Band minimum with Raman-type spin–orbit coupling, in a hexagonal lattice with plane group p3

A spin-½ particle in the infinite plane has H = p² + 0.6 p₁σy + 0.2 σz + V, where p₁ and p₂ are the components of −i∇ along ∇x and across it (on the side of ∇y), and

V = 0.4 C₁ − 0.6 C₂
C₁ = cos 2x + cos 2y + cos(2x − 2y)
C₂ = sin(3x − y) − sin(2x − 3y) − sin(x + 2y)

The coordinates are the phases bᵢ·r of the cell's reciprocal basis, so ∇² = ∂x² + ∂x∂y + ∂y², with energies in units of ħ²b₁²/2m. Reciprocal vectors G = (h, j) have integer entries, and |G|² = h² + hj + j². Bound its least energy E₁ over all Bloch vectors. Γ is the point k = 0.

Bounds are rounded outwards (lower ones down, upper ones up), and squared distances are rounded up. Percentages come from the printed numbers.

Term by term V ≥ −(0.4×3 + 0.6×3) = −3, and subdividing the cell proves V ≥ v = −2.16. First bound E₀, the least energy of p² + V, whose eigenfunction is positive and so fully symmetric.

function | t = p² | mean square
f₁ = 1 | 0 | 1
f₂ = sin x − sin y − sin(x − y) | 1 | 3/2
f₃ = sin(2x − y) − sin(x − 2y) − sin(x + y) | 3 | 3/2
f₄ = cos 2x + cos 2y + cos(2x − 2y) | 4 | 3/2
f₅ = cos(3x − y) + cos(2x − 3y) + cos(x + 2y) | 7 | 3/2
f₆ = sin(3x − y) − sin(2x − 3y) − sin(x + 2y) | 7 | 3/2
f₇ = sin 3x − sin 3y − sin(3x − 3y) | 9 | 3/2
f₈ = sin(4x − 3y) − sin(3x + y) − sin(x − 4y) | 13 | 3/2
f₉ = sin(5x − 3y) − sin(3x + 2y) − sin(2x − 5y) | 19 | 3/2
f₁₀ = sin(5x − y) − sin(4x − 5y) − sin(x + 4y) | 21 | 3/2
f₁₁ = cos(5x − 4y) + cos(4x + y) + cos(x − 5y) | 21 | 3/2
f₁₂ = cos(6x − 2y) + cos(4x − 6y) + cos(2x + 4y) | 28 | 3/2

C₁f₁ = f₄
C₂f₁ = f₆
Vf₁ = 0.4 f₄ − 0.6 f₆
C₁f₆ = −(1/2) f₂ − (1/2) f₃ − (1/2) f₇ − (1/2) f₈ + (1/2) f₉ + (1/2) f₁₀
C₂f₆ = (3/2) f₁ − f₅ + f₁₁ − (1/2) f₁₂
Vf₆ = −0.9 f₁ − 0.2 f₂ − 0.2 f₃ + 0.6 f₅ − 0.2 f₇ − 0.2 f₈ + 0.2 f₉ + 0.2 f₁₀ − 0.6 f₁₁ + 0.3 f₁₂

Orthogonal to f₁ and f₆, p² + V ≥ t + v ≥ 1 − 2.16 = −1.16. So E = −1.166 is a lower bound if the Schur complement of p² + V − E on f₁ and f₆ is nonnegative. Each other function lowers that by at most the product of its couplings over t + v − E, which leaves [[a, b], [b, c]], with
a = 1.166 − 0.24/3.006 ≥ 1.0861
c = 12.249 − 0.06/0.006 − 0.06/2.006 − 0.54/6.006 − 0.06/8.006 − 0.06/12.006 − 0.06/18.006 − 0.6/20.006 − 0.135/27.006 ≥ 2.0783
b = −0.9
As a > 0 and ac ≥ b², E₀ ≥ −1.166. From above, f₁ + u f₆ has energy (−1.8 u + 10.5 u²)/(1 + 1.5 u²), and u = 0.085 gives E₀ ≤ −0.076. More functions give −0.1350 ≤ E₀ ≤ −0.1349.

Without V the least energy is min [p² − √(0.36 p² + 0.04)] = −0.2, so E₁ ≥ −2.360. Multiplying the minimizing spinor plane wave by that eigenfunction gives E₁ ≤ E₀ − 0.2 ≤ −0.334. Completing squares, H = (p₁ + 0.3σy)² + p₂² − 0.09 + 0.2σz + V. A gauge field, even a matrix one, can't bring the kinetic energy below that of the spinor's modulus, so this diamagnetic inequality gives E₁ ≥ E₀ − 0.09 − 0.2 ≥ −0.425. Or give a share s of p² to the spin terms and the rest to V, and add the two parts' least energies. These rows include the best of s = 0.1, 0.2, …, 0.9:

s | spin part ≥ | lattice part ≥ | E₁ ≥
0.2 | −0.473 | −0.170 | −0.643
0.4 | −0.270 | −0.230 | −0.500
0.6 | −0.217 | −0.360 | −0.577

The zone is a polygon with corners (2/3, −1/3), (1/3, 1/3), (1/3, −2/3), (−1/3, 2/3), (−1/3, −1/3) and (−2/3, 1/3). Keep 218 spinor waves, and use H ≥ p² − 0.6 |p| − 2.36 on the rest, with |p| ≥ |G| − max |k|, in a Schur complement at energy 0.4, to get a lower matrix. Cut the domain into cells, and let μ be the lower matrix's least eigenvalue at k, which is at most the lowest band there. For any point c, μ − |k − c|² is concave in k, so its least value at the corners bounds the whole cell. With rounded entries, eight triangles give E₁ ≥ −0.446:

corners | μ there | c | squared distance to c | least difference
(0, 0), (−1/3, −1/3), (−2/3, 1/3) | −0.340, −0.190, −0.190 | (−0.18, 0) | 0.033, 0.186, 0.186 | −0.376
(0, 0), (−1/3, 2/3), (−2/3, 1/3) | −0.340, −0.190, −0.190 | (−0.18, 0.18) | 0.033, 0.186, 0.186 | −0.376
(1/6, 1/6), (−1/3, 2/3), (0, 0) | −0.308, −0.190, −0.340 | (−0.08, 0.18) | 0.058, 0.178, 0.025 | −0.368
(1/6, 1/6), (1/3, 1/3), (−1/3, 2/3) | −0.308, −0.190, −0.190 | (0.03, 0.3) | 0.019, 0.104, 0.134 | −0.327
(2/3, −1/3), (−1/3, −1/3), (0, 0) | −0.190, −0.190, −0.340 | (0.17, −0.33) | 0.246, 0.256, 0.082 | −0.446
(2/3, −1/3), (1/6, 1/6), (0, 0) | −0.190, −0.308, −0.340 | (0.18, −0.08) | 0.178, 0.058, 0.025 | −0.368
(2/3, −1/3), (1/3, −2/3), (−1/3, −1/3) | −0.190, −0.190, −0.190 | (0.17, −0.33) | 0.246, 0.086, 0.256 | −0.446
(2/3, −1/3), (1/3, 1/3), (1/6, 1/6) | −0.190, −0.190, −0.308 | (0.3, 0.03) | 0.134, 0.104, 0.019 | −0.327

Ritz's value at Γ gives E₁ ≤ −0.339749. The slack is the distance to the best upper bound, as a share of E₀ − E₁ ≈ 0.205. Now bisect the worst cell repeatedly, each half keeping its parent's bound if that is better. Here the corner values and distances aren't rounded.

method | E₁ ≥ | slack | time
diamagnetic | −0.425 | 42% | –
sharing, s = 0.4 | −0.500 | 78% | –
four triangles | −0.524 | 90% | 0.2 s
eight triangles | −0.440 | 49% | 0.4 s
30 triangles | −0.3475 | 3.8% | 1.8 s
120 triangles | −0.339762 | 0.0063% | 7.8 s

So −0.339762 ≤ E₁ ≤ −0.339749. The spin terms gain between 1.02 and 1.03 times what they do without V. At other couplings:

spin–orbit terms times | E₀ − E₁ | without V | a near-best k
0.5 | [0.201, 0.202] | 0.200 | (0, 0)
1 | [0.204, 0.205] | 0.200 | (0, 0)
1.5 | [0.258, 0.259] | 0.252 | (−0.41, 0)